Lower bounds from spin-reflection positivity for a C₁₀H₁₀ hydrocarbon with one square in the Pariser–Parr–Pople model

The molecule is C₁₀H₁₀, with the SMILES C=CC=CC1=CC(C=C)=C1. Its 10 carbons, numbered in that order, have one π orbital each, and the 10 bonds are 1–2–…–9, 5–10 and 7–10. The Hamiltonian is H = −Σ tᵢⱼhᵢⱼ + U Σ nᵢ↑nᵢ↓ + Σ Vᵢⱼ(nᵢ − 1)(nⱼ − 1), where hᵢⱼ = Σσ (c†ᵢσ cⱼσ + h.c.) hops along a bond. The hopping tᵢⱼ is 2.6 eV on 1–2, 3–4 and 8–9, 2.2 eV on 2–3, 4–5 and 7–8, and 2.4 eV on the other bonds, with U = 11.13 eV. The geometry is idealized as flat, with bonds of 1.4 Å, regular rings, radial bonds from the rings and 120° angles in the chains; 1–2–3–4, 2–3–4–5, 3–4–5–6 and 10–7–8–9 are trans. The last sum has each pair of atoms once. At r Å apart, Vᵢⱼ is the Mataga–Nishimoto form U/(1 + Ur/14.4) rounded to 0.01 eV, which at the shortest distances gives 5.35 eV at 1.40 Å, 4.40 eV at 1.98 Å and 3.87 eV at 2.425 Å.

E(M) is the lowest energy of this finite lattice model with 10 π electrons and Sᶻ = M, that is, with total spin at least M. We certify these energies and the spin gap.

Bounds are rounded outwards (lower ones down, upper ones up), unless marked ≈. Differences and percentages come from the printed numbers, and errors marked < are rounded up.

Atoms 1, 3, 5, 7 and 9 form one sublattice, against five in the other, and we start from half the difference, M = 0. Exchange particles and holes for the down spins, with a sign on one sublattice. A state becomes a 252×252 matrix W, indexed by the occupations a of five up electrons and b of five down holes. H acts as L(W) = TW + WT + D∘W, where T is the spinless hopping, ∘ multiplies entries, and D(a, b) = ½Σᵢⱼ Vᵢⱼ(aᵢ − bᵢ)(aⱼ − bⱼ) with Vᵢᵢ = 11.13 eV. Moving one electron from atom 1 to 2 costs D = 11.13 − 5.35 = 5.78 eV. The matrix V has no eigenvalue below 4.58 eV, so the cross term −a·Vb is minus a Gram matrix.

Replacing a Hermitian W by |W| can't raise that term and changes no other, so some lowest state has W₀ ⪰ 0 (Lieb). If W ≻ 0 and L(W) ⪰ eW, then E(0) tr(W₀W) = tr(W₀L(W)) ≥ e tr(W₀W). This matrix form of Barta's bound needs only 252×252 factorizations for 63,504 amplitudes. The Hückel levels are ±5.439, ±4.008, ±2.975, ±1.827 and 0 (twice) eV. W = 1 has L(W) = 2T, so the lowest five give e ≈ 2×(−14.249) = −28.498 eV. The best determinant found gives −15.66793 eV and a converged Lanczos vector −17.63980 eV. Errors below are measured from the latter, as shares of the correlation energy between the two, 1.97187 eV.

The matrix exp(−βT) is a projected spin-density-wave state, and multiplying its entries by exp(−gD), a Jastrow factor, keeps it positive (β and g are in 1/eV). With tr W² = 1 and δ = 10⁻⁷ added to the diagonal, the largest e and the Rayleigh quotient bracket E(0) (a dash is below −100):

β | g = 0 | g = 0.02 | g = 0.05 | g = 0.07 | g = 0.1
0.15 | [−20.7, −13.1] | [−21.2, −12.4] | [−22.1, −11.1] | [−22.6, −10.2] | [−23.3, −9.0]
0.3 | [−62, −16.1] | [−25.1, −16.1] | [−19.2, −15.7] | [−19.7, −15.1] | [−20.7, −14.0]
0.4 | [–, −16.1] | [−54, −16.6] | [−19.0, −16.72] | [−18.8, −16.4] | [−19.8, −15.6]
0.7 | [–, −15.1] | [–, −16.2] | [−36, −17.13] | [−22.7, −17.34] | [−19.8, −17.11]
1.5 | [–, −14.3] | [–, −15.5] | [−60, −16.79] | [−44, −17.22] | [−34, −17.27]
3 | [–, −14.1] | [–, −15.4] | [−79, −16.68] | [−59, −17.13] | [−43, −17.23]

The best lower bound here, at β = 0.4 and g = 0.07, errs by 59%, and the best upper bound, at β = 0.7 and g = 0.07, by 15%. Lanczos vectors grown from W = 1 needn't be positive, so δ is tuned for their lower bounds.

steps | least eigenvalue of W | δ | E(0) ≥ | error | E(0) ≤ | error
4 | −0.03 | 0.1 | −21.30 | 186% | −15.083 | 130%
8 | −0.01 | 0.1 | −20.11 | 125% | −17.389 | 13%
12 | −0.004 | 0.03 | −20.91 | 166% | −17.624 | 0.80%
16 | −3×10⁻⁴ | 0.003 | −18.63 | 50% | −17.63896 | 0.043%
24 | −10⁻⁵ | 10⁻⁴ | −17.76 | 6.1% | −17.63980 | <0.0006%
32 | −6×10⁻⁷ | 10⁻⁵ | −17.6453 | 0.28% | −17.63980 | <0.0006%

After 83 Lanczos steps, W's eigenvalues begin 0.624, 0.618, 0.179, 0.178 and 0.158. With δ = 10⁻⁹ it proves −17.63981 ≤ E(0) ≤ −17.63980 eV, in 0.5 s. Other sectors go the same way.

M | size of W | free electrons | E(M) ≥ | E(M) ≤ | E(M) − E(M − 1)
0 | 252 | −28.498 | −17.6399 | −17.6398 | –
1 | 210 | −28.498 | −17.2292 | −17.2291 | [0.4106, 0.4108]
2 | 120 | −24.844 | −14.8069 | −14.8068 | [2.4222, 2.4224]
3 | 45 | −18.894 | −11.2090 | −11.2089 | [3.5978, 3.5980]
4 | 10 | −10.878 | −6.5648 | −6.5647 | [4.6441, 4.6443]
5 | 1 | 0.000 | 0.0000 | 0.0000 | [6.5647, 6.5648]

So the ground state is a singlet, and the lowest state of higher spin is 0.4106 to 0.4108 eV above it, against 0.000 eV for free electrons.